Which orbitals need the T2′ condition

Example 1: nitrosyl chloride with its N–Cl bond stretched to 2.80 Å, in 6-31G

Nitrosyl chloride (ClNO, SMILES O=NCl), with its N–Cl bond stretched from 1.79 to 2.80 Å. Its nuclei are fixed at these points, in Å:
O −0.13 −2.02 0
N 0.695 −1.2 0
Cl −0.225 1.445 0
We keep 18 electrons in 24 localized RHF/6-31G orbitals, and freeze 14 core electrons. Filled in Hartree–Fock: 1 = sp(O), 2 = σ(O–N), 3 = π(O–N), 4 = πz(O–N), 5 = sp(N), 6 = σ(N–Cl), 7 = s(Cl), 8 = p(Cl), 9 = pz(Cl). Empty: 10 = πz*(O–N), 11 = σ*(O–N), 12 = σ*(O–N–Cl). Outer (empty, and beyond the valence shells): 13–16 = s, px, py, pz on O; 17–20 = s, px, py, pz on N; 21–24 = s, px, py, pz on Cl.

H is the Hamiltonian in these orbitals, defined by its integrals rounded to doubles, and E₀ is its lowest singlet energy, in this finite basis and not the continuum. Energies are in millihartree, measured from the Hartree–Fock energy, rounded to −588.52344 hartree. Hartree–Fock means the solution that our iterations reach, which need not be the lowest. Bounds are proved, rounding errors included, and other numbers are only computed. The bounds are rounded outwards, and the windows between them come from the printed numbers, as do percentages. A solve can stop short of its optimum, usually by under 0.1 millihartree, so two solves of the same program can differ slightly.

A lower bound L comes from a semidefinite program that writes H − L as a sum of squares, plus terms that vanish at this electron number and spin. The P, Q and G conditions supply the squares O†O in which O is a sum of terms a_p a_q (P), of terms a†_p a†_q (Q), or of terms a†_p a_q and a constant (G). The T2′ condition supplies (C + u)†(C + u) + (C + v)(C + v)†, whose three-body parts cancel. Here C is a sum of cubic terms a†_p a_q a_r, and u and v are sums of single annihilators. We use the doublet part of T2′, in which C has spin ½ and is a sum of terms E_pq a_r, where E_pq = a†_p↑ a_q↑ + a†_p↓ a_q↓. The dual program minimizes the energy over one- and two-electron density matrices that give the vanishing terms a zero mean and no allowed square a negative one. No real state need have these relaxed density matrices. A square's mean is a quadratic form in its coefficients, so each condition says that this form's matrix has no negative eigenvalue. To write it, we normal-order the terms with respect to Hartree–Fock, and count distinct products of spin-orbital operators as orthonormal.

An upper bound comes from a trial state, for which we try two or more choices of orbitals and starting point, suggested by a rough solve with T2′, and keep the most promising. Apart from the bound, we compute the state's second-order perturbation correction, from a random sample of its terms if there are too many to sum.

A selected-CI trial state of about 1 million determinants in localized orbitals gives E₀ ≤ −373.5, and second-order perturbation theory would lower its energy by 2.3. P, Q and G give E₀ ≥ −473.8, so the window between the bounds is 100.3 wide.

The whole T2′ matrix has rows for 24³ = 13824 index triples pqr. It gives E₀ ≥ −387.6, a window of 14.1. To see which orbitals it needs, we now allow only the triples with at least one index in a set A, and let u and v range over all orbitals. Each round tries adding each group of orbitals to A, and keeps the change that gains most per new triple. We stop once we have 94% of the whole matrix's gain or 70% of its triples, or when only one group is left. A group's change in occupation is the sum of |occupation − Hartree–Fock occupation| over its orbitals.
group | orbitals | change in occupation in the trial state | in the relaxed density matrices of P, Q and G
sp(O) | 1 | 0.018 | 0.027
σ(O–N) | 2, 11 | 0.060 | 0.075
π(O–N) | 3, 4, 10 | 0.261 | 0.580
sp(N) | 5 | 0.039 | 0.062
σ(N–Cl) | 6 | 0.389 | 0.392
filled(Cl) | 7–9 | 0.050 | 0.311
σ(O–N–Cl) | 12 | 0.433 | 0.441
outer(O) | 13–16 | 0.032 | 0.051
outer(N) | 17–20 | 0.030 | 0.052
outer(Cl) | 21–24 | 0.040 | 0.066

Before trying a change, we find the lowest and the fifth-lowest eigenvalue of the enlarged T2′ matrix at the present relaxed density matrices, in thousandths. A negative eigenvalue is a violation, and any above −0.05 is shown as 0.

Round 1, with A empty.
change | new triples | lowest eigenvalue | fifth
sp(O) | 1657 | −7.4 | −4.7
σ(O–N) | 3176 | −19.6 | −9.3
π(O–N) | 4563 | −37.5 | −15.8
sp(N) | 1657 | −17.8 | −8.5
σ(N–Cl) | 1657 | −12.7 | −5.1
filled(Cl) | 4563 | −12.3 | −7.8
σ(O–N–Cl) | 1657 | −14.8 | −5.9
outer(O) | 5824 | −7.2 | −5.2
outer(N) | 5824 | −7.7 | −4.5
outer(Cl) | 5824 | −13.1 | −8.1
Gains (here and below, from the unrounded bounds), largest first: π(O–N) 28.0, σ(O–N) 18.8, outer(O) 12.1, outer(N) 9.6, outer(Cl) 9.1, filled(Cl) 8.7, sp(N) 8.3, sp(O) 4.7, σ(O–N–Cl) 2.7, σ(N–Cl) 1.5.
We add π(O–N), which allows 24³ − 21³ = 4563 triples and gives E₀ ≥ −445.8, a window of 72.3.

Round 2, with A = {3, 4, 10}.
change | new triples | lowest eigenvalue | fifth
sp(O) | 1261 | −8.5 | −4.1
σ(O–N) | 2402 | −12.8 | −7.4
sp(N) | 1261 | −15.1 | −5.4
σ(N–Cl) | 1261 | −9.7 | −4.5
filled(Cl) | 3429 | −10.6 | −6.0
σ(O–N–Cl) | 1261 | −11.8 | −5.5
outer(O) | 4348 | −6.5 | −4.0
outer(N) | 4348 | −7.7 | −4.8
outer(Cl) | 4348 | −10.6 | −6.8
Gains, largest first: σ(O–N) 21.6, outer(O) 14.6, sp(N) 13.7, outer(N) 13.4, sp(O) 11.8, σ(O–N–Cl) 11.8, outer(Cl) 11.1, filled(Cl) 10.2, σ(N–Cl) 7.2.
We add sp(N), which allows 24³ − 20³ = 5824 triples and gives E₀ ≥ −432.1, a window of 58.6.

Round 3, with A = {3–5, 10}.
change | new triples | lowest eigenvalue | fifth
sp(O) | 1141 | −7.7 | −3.2
σ(O–N) | 2168 | −10.5 | −5.7
σ(N–Cl) | 1141 | −6.9 | −3.8
filled(Cl) | 3087 | −9.7 | −4.8
σ(O–N–Cl) | 1141 | −8.9 | −4.0
outer(O) | 3904 | −6.3 | −3.6
outer(N) | 3904 | −3.9 | −2.5
outer(Cl) | 3904 | −9.9 | −5.6
Gains, largest first: σ(O–N) 18.6, outer(O) 13.3, sp(O) 11.5, outer(Cl) 10.8, σ(O–N–Cl) 10.1, filled(Cl) 10.0, outer(N) 8.5, σ(N–Cl) 7.4.
We add sp(O), which allows 24³ − 19³ = 6965 triples and gives E₀ ≥ −420.6, a window of 47.1.

Round 4, with A = {1, 3–5, 10}.
change | new triples | lowest eigenvalue | fifth
σ(O–N) | 1946 | −9.2 | −4.6
σ(N–Cl) | 1027 | −6.6 | −3.5
filled(Cl) | 2763 | −9.3 | −4.8
σ(O–N–Cl) | 1027 | −7.8 | −3.4
outer(O) | 3484 | −2.7 | −1.5
outer(N) | 3484 | −3.6 | −2.1
outer(Cl) | 3484 | −9.2 | −5.4
Gains, largest first: σ(O–N) 14.4, outer(Cl) 10.6, filled(Cl) 9.6, σ(O–N–Cl) 8.2, outer(N) 7.0, σ(N–Cl) 6.7, outer(O) 6.2.
We add σ(O–N–Cl), which allows 24³ − 18³ = 7992 triples and gives E₀ ≥ −412.4, a window of 38.9.

Round 5, with A = {1, 3–5, 10, 12}.
change | new triples | lowest eigenvalue | fifth
σ(O–N) | 1736 | −7.2 | −2.9
σ(N–Cl) | 919 | −5.6 | −3.3
filled(Cl) | 2457 | −8.8 | −4.7
outer(O) | 3088 | −2.0 | −1.1
outer(N) | 3088 | −3.3 | −1.8
outer(Cl) | 3088 | −8.3 | −5.2
Gains, largest first: outer(Cl) 11.2, σ(O–N) 10.9, filled(Cl) 9.8, σ(N–Cl) 6.8, outer(N) 5.7, outer(O) 4.5.
We add σ(N–Cl), which allows 24³ − 17³ = 8911 triples and gives E₀ ≥ −405.6, a window of 32.1.

Round 6, with A = {1, 3–6, 10, 12}.
change | new triples | lowest eigenvalue | fifth
σ(O–N) | 1538 | −6.3 | −2.4
filled(Cl) | 2169 | −7.2 | −4.0
outer(O) | 2716 | −1.7 | −1.0
outer(N) | 2716 | −1.7 | −0.9
outer(Cl) | 2716 | −6.3 | −4.2
Gains, largest first: filled(Cl) 9.3, σ(O–N) 9.0, outer(Cl) 8.3, outer(O) 3.6, outer(N) 3.4.
We add σ(O–N), which allows 24³ − 15³ = 10449 triples and gives E₀ ≥ −396.6, a window of 23.1.

So 76% of the triples gain 77.2 of the possible 86.2, or 90%.

Example 2: chloramine with its N–Cl bond stretched to 2.25 Å, in 6-31G

The definitions and methods carry over from above, with every symbol now referring to this example.

Chloramine (ClH₂N, SMILES NCl), with its N–Cl bond stretched from 1.75 to 2.25 Å. Its nuclei are fixed at these points, in Å:
N 1.441 0.152 0
Cl −0.802 −0.022 0
H3 1.771 −0.347 0.823
H4 1.771 −0.347 −0.823
We keep 14 electrons in 20 localized RHF/6-31G orbitals, and freeze 12 core electrons. Filled in Hartree–Fock: 1 = sp(N), 2 = σ(N–Cl), 3 = σ(N–H3), 4 = σ(N–H4), 5 = s(Cl), 6 = pz(Cl), 7 = p(Cl). Empty: 8 = σ*(N–Cl), 9 = σ*(N–H3), 10 = σ*(N–H4). Outer (empty, and beyond the valence shells): 11–14 = s, px, py, pz on N; 15–18 = s, px, py, pz on Cl; 19 = s on H3; 20 = s on H4.

Energies are in millihartree, measured from the Hartree–Fock energy, rounded to −514.95161 hartree.

A selected-CI trial state of about 1 million determinants in natural orbitals gives E₀ ≤ −203.1, and second-order perturbation theory would lower its energy by 0.21. P, Q and G give E₀ ≥ −247.7, so the window between the bounds is 44.6 wide.

The whole T2′ matrix has rows for 20³ = 8000 index triples pqr. It gives E₀ ≥ −204.7, a window of 1.6. To see which orbitals it needs, we now allow only the triples with at least two indices in a set A, and let u and v range over all orbitals. Each round tries adding each group of orbitals to A, and also loosening the rule so that a triple needs one index fewer in A, and keeps the change that gains most per new triple. Where two tries are the same up to symmetry, we may solve just one.
group | orbitals | change in occupation in the trial state | in the relaxed density matrices of P, Q and G
sp(N) | 1 | 0.037 | 0.082
σ(N–Cl) | 2, 8 | 0.376 | 0.443
σ(N–H3) | 3, 9 | 0.056 | 0.074
σ(N–H4) | 4, 10 | 0.056 | 0.074
filled(Cl) | 5–7 | 0.040 | 0.079
outer(N) | 11–14 | 0.029 | 0.039
outer(Cl) | 15–18 | 0.035 | 0.050
outer(H3) | 19 | 0.002 | 0.004
outer(H4) | 20 | 0.002 | 0.004

We also find the excess pair energy: how much lower the relaxed density matrices put the mean of H's double excitations ij → ab, from occupied to empty orbitals, than the trial state does. It counts the excitations whose four indices would contain an allowed triple for the first time. We leave it out where it is negligible for every change, and altogether if the relaxed one-electron density matrix, with either none or all of the triples, is far from the trial state's.

Round 1, with A empty.
change | new triples | lowest eigenvalue | fifth | excess pair energy
sp(N) | 58 | 0 | 0 | 4.7
σ(N–Cl) | 224 | −0.6 | 0 | 8.3
σ(N–H3) | 224 | −3.4 | −1.8 | 7.2
σ(N–H4) | 224 | −3.4 | −1.8 | 7.2
filled(Cl) | 486 | −1.9 | −0.4 | 7.8
outer(N) | 832 | −0.3 | −0.1 | 5.9
outer(Cl) | 832 | −3.1 | −1.3 | 7.4
outer(H3) | 58 | 0 | 0 | 0.6
outer(H4) | 58 | 0 | 0 | 0.6
Gains (here and below, from the unrounded bounds), largest first: outer(Cl) 1.4, filled(Cl) 0.73, σ(N–H3) 0.60, σ(N–H4) 0.60, outer(N) 0.01, sp(N) 0.00, σ(N–Cl) 0.00, outer(H3) 0.00, outer(H4) 0.00.
We add σ(N–H3), which allows 2³ + 3·2²·18 = 224 triples and gives E₀ ≥ −247.1, a window of 44.0.

Round 2, with A = {3, 9}.
change | new triples | lowest eigenvalue | fifth | excess pair energy
sp(N) | 262 | −4.9 | −2.9 | 7.5
σ(N–Cl) | 608 | −6.5 | −4.5 | 9.8
σ(N–H4) | 608 | −6.3 | −5.8 | 11.2
filled(Cl) | 1026 | −3.8 | −2.4 | 8.1
outer(N) | 1504 | −2.8 | −2.0 | 6.7
outer(Cl) | 1504 | −3.5 | −1.7 | 8.2
outer(H3) | 262 | −0.9 | −0.6 | 0.3
outer(H4) | 262 | −0.7 | −0.4 | 0.8
looser rule | 1944 | −10.0 | −7.0 | 6.9
Gains, largest first: looser rule 9.2, σ(N–H4) 4.6, σ(N–Cl) 3.3, outer(N) 2.6, sp(N) 2.1, outer(Cl) 2.1, filled(Cl) 1.7, outer(H3) 0.38, outer(H4) 0.14.
We add sp(N), which allows 3³ + 3·3²·17 = 486 triples and gives E₀ ≥ −244.9, a window of 41.8.

Round 3, with A = {1, 3, 9}.
change | new triples | lowest eigenvalue | fifth | excess pair energy
σ(N–Cl) | 764 | −11.2 | −5.9 | 8.4
σ(N–H4) | 764 | −7.1 | −5.7 | 9.0
filled(Cl) | 1242 | −4.3 | −2.6 | 8.3
outer(N) | 1768 | −5.0 | −2.6 | 4.0
outer(Cl) | 1768 | −4.1 | −2.1 | 8.4
outer(H3) | 346 | −1.2 | −0.8 | 0.5
outer(H4) | 346 | −0.9 | −0.5 | 0.9
looser rule | 2601 | −11.7 | −6.7 | 5.2
Gains, largest first: looser rule 14.2, σ(N–H4) 7.8, σ(N–Cl) 7.1, outer(N) 5.2, outer(Cl) 3.0, filled(Cl) 2.8, outer(H3) 0.88, outer(H4) 0.39.
We add σ(N–H4), which allows 5³ + 3·5²·15 = 1250 triples and gives E₀ ≥ −237.2, a window of 34.1.

Round 4, with A = {1, 3, 4, 9, 10}.
change | new triples | lowest eigenvalue | fifth | excess pair energy
σ(N–Cl) | 1004 | −12.2 | −5.6 | 6.7
filled(Cl) | 1566 | −4.2 | −3.3 | 8.3
outer(N) | 2152 | −3.5 | −2.2 | 2.9
outer(Cl) | 2152 | −4.5 | −2.4 | 8.2
outer(H3) | 478 | −1.1 | −0.5 | 0.3
outer(H4) | 478 | −1.1 | −0.5 | 0.3
looser rule | 3375 | −9.7 | −5.9 | 3.7
Gains, largest first: looser rule 15.8, σ(N–Cl) 13.9, outer(N) 7.0, filled(Cl) 4.9, outer(Cl) 4.5, outer(H3) 1.1, outer(H4) 1.1.
We add σ(N–Cl), which allows 7³ + 3·7²·13 = 2254 triples and gives E₀ ≥ −223.3, a window of 20.2.

Round 5, with A = {1–4, 8–10}.
change | new triples | lowest eigenvalue | fifth | excess pair energy
filled(Cl) | 1746 | −7.0 | −5.2 | 9.9
outer(N) | 2344 | −3.0 | −2.0 | 1.8
outer(Cl) | 2344 | −7.3 | −4.0 | 8.3
outer(H3) | 562 | −0.9 | −0.3 | 0.1
outer(H4) | 562 | −0.9 | −0.3 | 0.1
looser rule | 3549 | −7.5 | −4.8 | 4.4
Gains, largest first: looser rule 11.7, filled(Cl) 11.3, outer(Cl) 8.7, outer(N) 4.7, outer(H3) 0.87, outer(H4) 0.87.
We add filled(Cl), which allows 10³ + 3·10²·10 = 4000 triples and gives E₀ ≥ −212.0, a window of 8.9.

Round 6, with A = {1–10}.
change | new triples | lowest eigenvalue | fifth
outer(N) | 2272 | −2.1 | −1.0
outer(Cl) | 2272 | −2.8 | −1.3
outer(H3) | 598 | −0.8 | −0.2
outer(H4) | 598 | −0.8 | −0.2
looser rule | 3000 | −3.3 | −1.7
Gains, largest first: looser rule 7.2, outer(Cl) 4.5, outer(N) 3.7, outer(H3) 0.80, outer(H4) 0.80.
We loosen the rule to at least one index in A, which allows 20³ − 10³ = 7000 triples and gives E₀ ≥ −204.8, a window of 1.7.

So 88% of the triples gain 42.9 of the possible 43.0, or 100%.

Example 3: chloramine with its N–H3 and N–H4 bonds stretched to 1.35 Å, in 6-31G

The definitions and methods carry over from above, with every symbol now referring to this example.

Chloramine (ClH₂N, SMILES NCl), with its N–H3 and N–H4 bonds stretched from 1.02 to 1.35 Å. Its nuclei are fixed at these points, in Å:
N 1.106 0.139 0
Cl −0.637 0.004 0
H3 1.544 −0.523 1.092
H4 1.544 −0.523 −1.092
We keep 14 electrons in 20 localized RHF/6-31G orbitals, and freeze 12 core electrons. Filled in Hartree–Fock: 1 = sp(N), 2 = σ(N–Cl), 3 = σ(N–H3), 4 = σ(N–H4), 5 = s(Cl), 6 = pz(Cl), 7 = p(Cl). Empty: 8 = σ*(N–Cl), 9 = σ*(N–H3), 10 = σ*(N–H4). Outer (empty, and beyond the valence shells): 11–14 = s, px, py, pz on N; 15–18 = s, px, py, pz on Cl; 19 = s on H3; 20 = s on H4.

Energies are in millihartree, measured from the Hartree–Fock energy, rounded to −514.88042 hartree.

A selected-CI trial state of about 500,000 determinants in localized orbitals gives E₀ ≤ −208.5, and second-order perturbation theory would lower its energy by 0.53. P, Q and G give E₀ ≥ −257.3, so the window between the bounds is 48.8 wide.

The whole T2′ matrix has rows for 20³ = 8000 index triples pqr. It gives E₀ ≥ −210.7, a window of 2.2. To see which orbitals it needs, we now allow only the triples with all three indices in a set A, and let u and v range over all orbitals. Each round tries adding each group of orbitals to A, and keeps the change that gains most.
group | orbitals | change in occupation in the trial state | in the relaxed density matrices of P, Q and G
sp(N) | 1 | 0.034 | 0.071
σ(N–Cl) | 2, 8 | 0.119 | 0.154
σ(N–H3) | 3, 9 | 0.138 | 0.174
σ(N–H4) | 4, 10 | 0.138 | 0.174
s(Cl) | 5 | 0.013 | 0.019
pz(Cl) | 6 | 0.014 | 0.025
p(Cl) | 7 | 0.014 | 0.032
outer s(N) | 11 | 0.007 | 0.010
outer p(N) | 12–14 | 0.021 | 0.031
outer s(Cl) | 15 | 0.007 | 0.014
outer p(Cl) | 16–18 | 0.025 | 0.036
outer(H) | 19, 20 | 0.003 | 0.006

We also find the excess pair energy: how much lower the relaxed density matrices put the mean of H's double excitations ij → ab, from occupied to empty orbitals, than the trial state does. It counts the excitations whose four indices would contain an allowed triple for the first time. We leave it out where it is negligible for every change, and altogether if the relaxed one-electron density matrix, with either none or all of the triples, is far from the trial state's.

We start with σ(N–H3) and σ(N–H4), where the trial state changes the occupations most. That allows 4³ = 64 triples and gives E₀ ≥ −257.2, a window of 48.7.

Round 1, with A = {3, 4, 9, 10}.
change | new triples | lowest eigenvalue | fifth | excess pair energy
sp(N) | 61 | −5.0 | −3.6 | 4.9
σ(N–Cl) | 152 | −8.5 | −6.3 | 10.4
s(Cl) | 61 | −0.5 | 0 | 0.4
pz(Cl) | 61 | −1.7 | −0.1 | 0.6
p(Cl) | 61 | −1.1 | 0 | 0.3
outer s(N) | 61 | −0.5 | 0 | 0.4
outer p(N) | 279 | −3.4 | −1.3 | 4.8
outer s(Cl) | 61 | −0.4 | 0 | 0.4
outer p(Cl) | 279 | −0.8 | 0 | 0.7
outer(H) | 152 | −0.9 | 0 | 1.0
Gains (here and below, from the unrounded bounds), largest first: σ(N–Cl) 1.3, sp(N) 0.82, outer p(N) 0.50, outer(H) 0.11, pz(Cl) 0.08, p(Cl) 0.04, outer s(N) 0.04, outer p(Cl) 0.04, outer s(Cl) 0.02, s(Cl) 0.01.
We add σ(N–Cl), which allows 6³ = 216 triples and gives E₀ ≥ −255.9, a window of 47.4.

Round 2, with A = {2–4, 8–10}.
change | new triples | lowest eigenvalue | fifth | excess pair energy
sp(N) | 127 | −10.8 | −8.1 | 4.7
s(Cl) | 127 | −1.8 | −1.0 | 2.5
pz(Cl) | 127 | −2.6 | −1.8 | 1.7
p(Cl) | 127 | −2.0 | −1.0 | 1.3
outer s(N) | 127 | −1.7 | −0.7 | 1.3
outer p(N) | 513 | −5.0 | −3.0 | 5.9
outer s(Cl) | 127 | −0.8 | −0.4 | 0.8
outer p(Cl) | 513 | −2.1 | −1.6 | 3.4
outer(H) | 296 | −1.1 | −0.5 | 1.1
Gains, largest first: sp(N) 4.3, outer p(N) 3.2, outer s(N) 0.53, outer(H) 0.52, outer p(Cl) 0.49, pz(Cl) 0.47, p(Cl) 0.31, s(Cl) 0.27, outer s(Cl) 0.13.
We add sp(N), which allows 7³ = 343 triples and gives E₀ ≥ −251.6, a window of 43.1.

Round 3, with A = {1–4, 8–10}.
change | new triples | lowest eigenvalue | fifth | excess pair energy
s(Cl) | 169 | −3.0 | −1.6 | 2.4
pz(Cl) | 169 | −3.7 | −2.0 | 1.9
p(Cl) | 169 | −2.7 | −1.8 | 1.5
outer s(N) | 169 | −2.3 | −1.3 | 4.5
outer p(N) | 657 | −6.2 | −4.2 | 8.3
outer s(Cl) | 169 | −1.7 | −0.7 | 0.8
outer p(Cl) | 657 | −3.2 | −2.2 | 3.0
outer(H) | 386 | −1.4 | −0.8 | 1.1
Gains, largest first: outer p(N) 6.3, outer s(N) 1.8, outer p(Cl) 1.1, outer(H) 1.1, pz(Cl) 0.97, s(Cl) 0.93, p(Cl) 0.80, outer s(Cl) 0.39.
We add outer p(N), which allows 10³ = 1000 triples and gives E₀ ≥ −245.3, a window of 36.8.

Round 4, with A = {1–4, 8–10, 12–14}.
change | new triples | lowest eigenvalue | fifth | excess pair energy
s(Cl) | 331 | −3.4 | −1.8 | 3.2
pz(Cl) | 331 | −4.1 | −2.7 | 2.3
p(Cl) | 331 | −3.3 | −2.1 | 1.9
outer s(N) | 331 | −3.9 | −2.2 | 1.5
outer s(Cl) | 331 | −2.0 | −1.2 | 0.9
outer p(Cl) | 1197 | −3.7 | −2.9 | 3.1
outer(H) | 728 | −1.7 | −0.9 | 1.1
Gains, largest first: outer s(N) 5.5, outer p(Cl) 2.4, outer(H) 2.0, s(Cl) 1.9, pz(Cl) 1.8, p(Cl) 1.5, outer s(Cl) 0.85.
We add outer s(N), which allows 11³ = 1331 triples and gives E₀ ≥ −239.7, a window of 31.2.

Round 5, with A = {1–4, 8–14}.
change | new triples | lowest eigenvalue | fifth | excess pair energy
s(Cl) | 397 | −3.7 | −2.0 | 3.1
pz(Cl) | 397 | −4.6 | −3.1 | 2.2
p(Cl) | 397 | −3.3 | −2.2 | 1.9
outer s(Cl) | 397 | −2.4 | −1.3 | 1.0
outer p(Cl) | 1413 | −4.6 | −3.2 | 3.1
outer(H) | 866 | −2.1 | −1.1 | 1.2
Gains, largest first: outer p(Cl) 3.3, outer(H) 2.8, s(Cl) 2.6, pz(Cl) 2.1, p(Cl) 1.9, outer s(Cl) 1.3.
We add outer p(Cl), which allows 14³ = 2744 triples and gives E₀ ≥ −236.4, a window of 27.9.

Round 6, with A = {1–4, 8–14, 16–18}.
change | new triples | lowest eigenvalue | fifth | excess pair energy
s(Cl) | 631 | −5.0 | −2.2 | 5.4
pz(Cl) | 631 | −4.0 | −2.7 | 2.4
p(Cl) | 631 | −3.6 | −2.1 | 2.1
outer s(Cl) | 631 | −3.4 | −2.1 | 1.7
outer(H) | 1352 | −2.5 | −1.5 | 1.5
Gains, largest first: s(Cl) 4.1, outer(H) 3.8, pz(Cl) 2.9, p(Cl) 2.8, outer s(Cl) 2.5.
We add s(Cl), which allows 15³ = 3375 triples and gives E₀ ≥ −232.4, a window of 23.9.

Round 7, with A = {1–5, 8–14, 16–18}.
change | new triples | lowest eigenvalue | fifth | excess pair energy
pz(Cl) | 721 | −4.7 | −3.0 | 2.8
p(Cl) | 721 | −3.9 | −2.4 | 2.6
outer s(Cl) | 721 | −4.0 | −2.8 | 3.1
outer(H) | 1538 | −2.6 | −1.6 | 1.6
Gains, largest first: outer s(Cl) 4.7, outer(H) 4.2, pz(Cl) 4.1, p(Cl) 3.8.
We add outer s(Cl), which allows 16³ = 4096 triples and gives E₀ ≥ −227.7, a window of 19.2.

Round 8, with A = {1–5, 8–18}.
change | new triples | lowest eigenvalue | fifth | excess pair energy
pz(Cl) | 817 | −5.0 | −2.7 | 2.1
p(Cl) | 817 | −4.2 | −2.3 | 2.0
outer(H) | 1736 | −2.9 | −1.8 | 1.7
Gains, largest first: outer(H) 5.0, pz(Cl) 4.9, p(Cl) 4.8.
We add outer(H), which allows 18³ = 5832 triples and gives E₀ ≥ −222.7, a window of 14.2.

So 73% of the triples gain 34.6 of the possible 46.6, or 74%.

Example 4: chloramine with the three bonds at N each 24° out of plane, in 6-31G

The definitions and methods carry over from above, with every symbol now referring to this example.

Chloramine (ClH₂N, SMILES NCl), with the three bonds at N each 24° out of plane. Its nuclei are fixed at these points, in Å:
N 1.057 0.386 0
Cl −0.608 −0.15 0
H3 1.466 −0.075 0.809
H4 1.466 −0.075 −0.809
We keep 14 electrons in 20 localized RHF/6-31G orbitals, and freeze 12 core electrons. Filled in Hartree–Fock: 1 = sp(N), 2 = σ(N–Cl), 3 = σ(N–H3), 4 = σ(N–H4), 5 = s(Cl), 6 = pz(Cl), 7 = p(Cl). Empty: 8 = σ*(N–Cl), 9 = σ*(N–H3), 10 = σ*(N–H4). Outer (empty, and beyond the valence shells): 11–14 = s, px, py, pz on N; 15–18 = s, px, py, pz on Cl; 19 = s on H3; 20 = s on H4.

Energies are in millihartree, measured from the Hartree–Fock energy, rounded to −514.98882 hartree.

A selected-CI trial state of about 2 million determinants in natural orbitals gives E₀ ≤ −176.5, and second-order perturbation theory would lower its energy by 0.09. P, Q and G give E₀ ≥ −219.1, so the window between the bounds is 42.6 wide.

The whole T2′ matrix has rows for 20³ = 8000 index triples pqr. It gives E₀ ≥ −177.7, a window of 1.2. To see which orbitals it needs, we now allow only the triples with at least one index in a set A, and let u and v range over all orbitals. Each round tries adding each group of orbitals to A, and keeps the change that gains most. Where two tries are the same up to symmetry, we may solve just one.
group | orbitals | change in occupation in the trial state | in the relaxed density matrices of P, Q and G
sp(N) | 1 | 0.025 | 0.048
σ(N–Cl) | 2, 8 | 0.110 | 0.134
σ(N–H3) | 3, 9 | 0.053 | 0.068
σ(N–H4) | 4, 10 | 0.053 | 0.068
s(Cl) | 5 | 0.013 | 0.018
pz(Cl) | 6 | 0.013 | 0.021
p(Cl) | 7 | 0.013 | 0.023
outer s(N) | 11 | 0.005 | 0.007
outer p(N) | 12–14 | 0.023 | 0.031
outer s(Cl) | 15 | 0.007 | 0.013
outer p(Cl) | 16–18 | 0.025 | 0.034
outer(H3) | 19 | 0.002 | 0.004
outer(H4) | 20 | 0.002 | 0.004

We also find the excess pair energy: how much lower the relaxed density matrices put the mean of H's double excitations ij → ab, from occupied to empty orbitals, than the trial state does. It counts the excitations whose four indices would contain an allowed triple for the first time. We leave it out where it is negligible for every change, and altogether if the relaxed one-electron density matrix, with either none or all of the triples, is far from the trial state's.

Round 1, with A empty.
change | new triples | lowest eigenvalue | fifth | excess pair energy
sp(N) | 1141 | −6.4 | −3.4 | 10.9
σ(N–Cl) | 2168 | −14.6 | −8.9 | 20.8
σ(N–H3) | 2168 | −11.4 | −8.5 | 15.1
σ(N–H4) | 2168 | −11.4 | −8.5 | 15.1
s(Cl) | 1141 | −5.9 | −2.8 | 8.4
pz(Cl) | 1141 | −3.0 | −1.7 | 5.9
p(Cl) | 1141 | −2.6 | −1.6 | 5.5
outer s(N) | 1141 | −0.8 | −0.5 | 3.3
outer p(N) | 3087 | −2.8 | −2.2 | 13.4
outer s(Cl) | 1141 | −2.8 | −1.6 | 5.2
outer p(Cl) | 3087 | −4.7 | −2.9 | 10.1
outer(H3) | 1141 | −1.9 | −1.1 | 1.7
outer(H4) | 1141 | −1.9 | −1.1 | 1.7
Gains (here and below, from the unrounded bounds), largest first: σ(N–Cl) 11.3, σ(N–H3) 9.2, σ(N–H4) 9.2, outer p(Cl) 4.5, outer p(N) 4.3, sp(N) 3.3, s(Cl) 2.6, pz(Cl) 1.2, p(Cl) 1.2, outer(H3) 0.87, outer(H4) 0.87, outer s(Cl) 0.79, outer s(N) 0.33.
We add σ(N–Cl), which allows 20³ − 18³ = 2168 triples and gives E₀ ≥ −207.8, a window of 31.3.

Round 2, with A = {2, 8}.
change | new triples | lowest eigenvalue | fifth | excess pair energy
sp(N) | 919 | −8.0 | −3.7 | 5.2
σ(N–H3) | 1736 | −9.7 | −6.1 | 7.4
σ(N–H4) | 1736 | −9.7 | −6.1 | 7.4
s(Cl) | 919 | −4.7 | −2.3 | 3.8
pz(Cl) | 919 | −3.2 | −1.8 | 2.9
p(Cl) | 919 | −3.2 | −1.5 | 2.8
outer s(N) | 919 | −1.8 | −1.0 | 2.2
outer p(N) | 2457 | −4.9 | −2.5 | 7.1
outer s(Cl) | 919 | −3.1 | −1.7 | 3.4
outer p(Cl) | 2457 | −5.2 | −2.7 | 5.0
outer(H3) | 919 | −1.6 | −1.0 | 1.0
outer(H4) | 919 | −1.6 | −1.0 | 1.0
Gains, largest first: σ(N–H3) 12.1, σ(N–H4) 12.1, outer p(N) 9.1, sp(N) 8.4, outer p(Cl) 7.4, s(Cl) 4.8, pz(Cl) 3.9, p(Cl) 3.8, outer s(Cl) 3.7, outer s(N) 2.8, outer(H3) 1.8, outer(H4) 1.8.
We add σ(N–H3), which allows 20³ − 16³ = 3904 triples and gives E₀ ≥ −195.7, a window of 19.2.

Round 3, with A = {2, 3, 8, 9}.
change | new triples | lowest eigenvalue | fifth | excess pair energy
sp(N) | 721 | −4.2 | −1.5 | 3.0
σ(N–H4) | 1352 | −6.0 | −2.8 | 4.2
s(Cl) | 721 | −3.9 | −2.0 | 3.4
pz(Cl) | 721 | −2.6 | −1.3 | 2.5
p(Cl) | 721 | −2.5 | −1.1 | 2.5
outer s(N) | 721 | −1.0 | −0.7 | 1.5
outer p(N) | 1899 | −2.7 | −1.6 | 3.8
outer s(Cl) | 721 | −2.7 | −1.5 | 2.9
outer p(Cl) | 1899 | −4.5 | −2.2 | 4.3
outer(H3) | 721 | −0.4 | −0.3 | 0.2
outer(H4) | 721 | −1.1 | −0.6 | 0.6
Gains, largest first: σ(N–H4) 7.9, outer p(Cl) 6.4, outer p(N) 6.1, sp(N) 5.7, s(Cl) 4.2, pz(Cl) 3.4, p(Cl) 3.4, outer s(Cl) 3.4, outer s(N) 2.2, outer(H4) 1.5, outer(H3) 0.66.
We add σ(N–H4), which allows 20³ − 14³ = 5256 triples and gives E₀ ≥ −187.8, a window of 11.3.

Round 4, with A = {2–4, 8–10}.
change | new triples | lowest eigenvalue | fifth | excess pair energy
sp(N) | 547 | −3.0 | −0.8 | 1.7
s(Cl) | 547 | −3.3 | −1.8 | 3.0
pz(Cl) | 547 | −2.0 | −1.0 | 2.1
p(Cl) | 547 | −2.1 | −1.0 | 2.2
outer s(N) | 547 | −0.7 | −0.4 | 0.6
outer p(N) | 1413 | −1.9 | −0.9 | 1.8
outer s(Cl) | 547 | −2.3 | −1.3 | 2.5
outer p(Cl) | 1413 | −3.8 | −1.8 | 3.7
outer(H3) | 547 | −0.2 | −0.1 | 0.1
outer(H4) | 547 | −0.2 | −0.1 | 0.1
Gains, largest first: outer p(Cl) 5.5, sp(N) 3.6, s(Cl) 3.6, outer p(N) 3.6, outer s(Cl) 3.0, p(Cl) 2.9, pz(Cl) 2.8, outer s(N) 1.3, outer(H3) 0.34, outer(H4) 0.34.
We add outer p(Cl), which allows 20³ − 11³ = 6669 triples and gives E₀ ≥ −182.4, a window of 5.9.

So 83% of the triples gain 36.7 of the possible 41.4, or 89%.

Example 5: dichlorine monoxide with its Cl1–O–Cl3 angle at 80°, in 6-31G

The definitions and methods carry over from above, with every symbol now referring to this example.

Dichlorine monoxide (Cl₂O, SMILES ClOCl, with its heavy atoms numbered from the left), with its Cl1–O–Cl3 angle set to 80°. Its nuclei are fixed at these points, in Å:
Cl1 0 −1.087 0.247
O 0 0 −1.049
Cl3 0 1.087 0.247
We keep 20 electrons in 24 localized RHF/6-31G orbitals, and freeze 22 core electrons. Filled in Hartree–Fock: 1 = s(Cl1), 2 = p(Cl1), 3 = px(Cl1), 4 = σ(Cl1–O), 5 = s(O), 6 = px(O), 7 = σ(O–Cl3), 8 = s(Cl3), 9 = p(Cl3), 10 = px(Cl3). Empty: 11 = σ*(Cl1–O), 12 = σ*(O–Cl3). Outer (empty, and beyond the valence shells): 13–16 = s, px, py, pz on Cl1; 17–20 = s, px, py, pz on O; 21–24 = s, px, py, pz on Cl3.

Energies are in millihartree, measured from the Hartree–Fock energy, rounded to −993.46209 hartree.

A selected-CI trial state of about 1 million determinants in localized orbitals gives E₀ ≤ −241.4, and second-order perturbation theory would lower its energy by 1.1. P, Q and G give E₀ ≥ −306.0, so the window between the bounds is 64.6 wide.

The whole T2′ matrix has rows for 24³ = 13824 index triples pqr. It gives E₀ ≥ −244.6, a window of 3.2. To see which orbitals it needs, we now allow only the triples with at least two indices in a set A, and let u and v range over all orbitals. Each round tries adding each group of orbitals to A, and keeps the change that gains most. Where two tries are the same up to symmetry, we may solve just one.
group | orbitals | change in occupation in the trial state | in the relaxed density matrices of P, Q and G
filled(Cl1) | 1–3 | 0.041 | 0.092
σ(Cl1–O) | 4, 11 | 0.138 | 0.203
filled(O) | 5, 6 | 0.042 | 0.074
σ(O–Cl3) | 7, 12 | 0.138 | 0.203
filled(Cl3) | 8–10 | 0.041 | 0.092
outer s | 13, 17, 21 | 0.023 | 0.041
outer p | 14–16, 18–20, 22–24 | 0.077 | 0.113

We also find the excess pair energy: how much lower the relaxed density matrices put the mean of H's double excitations ij → ab, from occupied to empty orbitals, than the trial state does. It counts the excitations whose four indices would contain an allowed triple for the first time. We leave it out where it is negligible for every change, and altogether if the relaxed one-electron density matrix, with either none or all of the triples, is far from the trial state's.

Round 1, with A empty.
change | new triples | lowest eigenvalue | fifth | excess pair energy
filled(Cl1) | 594 | −2.0 | −0.8 | 11.0
σ(Cl1–O) | 272 | −1.4 | 0 | 11.3
filled(O) | 272 | 0 | 0 | 10.0
σ(O–Cl3) | 272 | −1.4 | 0 | 11.3
filled(Cl3) | 594 | −2.0 | −0.8 | 11.0
outer s | 594 | −0.1 | 0 | 2.4
outer p | 4374 | −2.7 | −1.5 | 14.3
Gains (here and below, from the unrounded bounds), largest first: outer p 0.87, filled(Cl1) 0.64, filled(Cl3) 0.64, σ(Cl1–O) 0.01, σ(O–Cl3) 0.01, filled(O) 0.00, outer s 0.00.
We add outer p, which allows 9³ + 3·9²·15 = 4374 triples and gives E₀ ≥ −305.2, a window of 63.8.

Round 2, with A = {14–16, 18–20, 22–24}.
change | new triples | lowest eigenvalue | fifth | excess pair energy
filled(Cl1) | 2538 | −7.3 | −3.9 | 12.3
σ(Cl1–O) | 1676 | −7.1 | −4.4 | 16.9
filled(O) | 1676 | −5.7 | −2.6 | 13.7
σ(O–Cl3) | 1676 | −7.1 | −4.4 | 16.9
filled(Cl3) | 2538 | −7.3 | −3.9 | 12.3
outer s | 2538 | −5.2 | −3.2 | 19.4
Gains, largest first: σ(Cl1–O) 8.2, σ(O–Cl3) 8.2, outer s 7.6, filled(Cl1) 7.3, filled(Cl3) 7.3, filled(O) 5.1.
We add σ(Cl1–O), which allows 11³ + 3·11²·13 = 6050 triples and gives E₀ ≥ −297.0, a window of 55.6.

Round 3, with A = {4, 11, 14–16, 18–20, 22–24}.
change | new triples | lowest eigenvalue | fifth | excess pair energy
filled(Cl1) | 2574 | −7.5 | −4.8 | 7.0
filled(O) | 1724 | −6.5 | −4.0 | 8.8
σ(O–Cl3) | 1724 | −11.2 | −6.6 | 13.8
filled(Cl3) | 2574 | −7.7 | −4.7 | 11.8
outer s | 2574 | −7.0 | −4.4 | 16.8
Gains, largest first: σ(O–Cl3) 17.0, outer s 13.8, filled(Cl1) 12.1, filled(Cl3) 11.4, filled(O) 10.1.
We add σ(O–Cl3), which allows 13³ + 3·13²·11 = 7774 triples and gives E₀ ≥ −280.0, a window of 38.6.

Round 4, with A = {4, 7, 11, 12, 14–16, 18–20, 22–24}.
change | new triples | lowest eigenvalue | fifth | excess pair energy
filled(Cl1) | 2466 | −7.1 | −4.4 | 5.9
filled(O) | 1676 | −5.0 | −3.5 | 4.3
filled(Cl3) | 2466 | −7.1 | −4.4 | 5.9
outer s | 2466 | −7.2 | −5.6 | 14.8
Gains, largest first: outer s 19.7, filled(O) 13.4, filled(Cl1) 12.5, filled(Cl3) 12.5.
We add outer s, which allows 16³ + 3·16²·8 = 10240 triples and gives E₀ ≥ −260.3, a window of 18.9.

So 74% of the triples gain 45.7 of the possible 61.4, or 74%.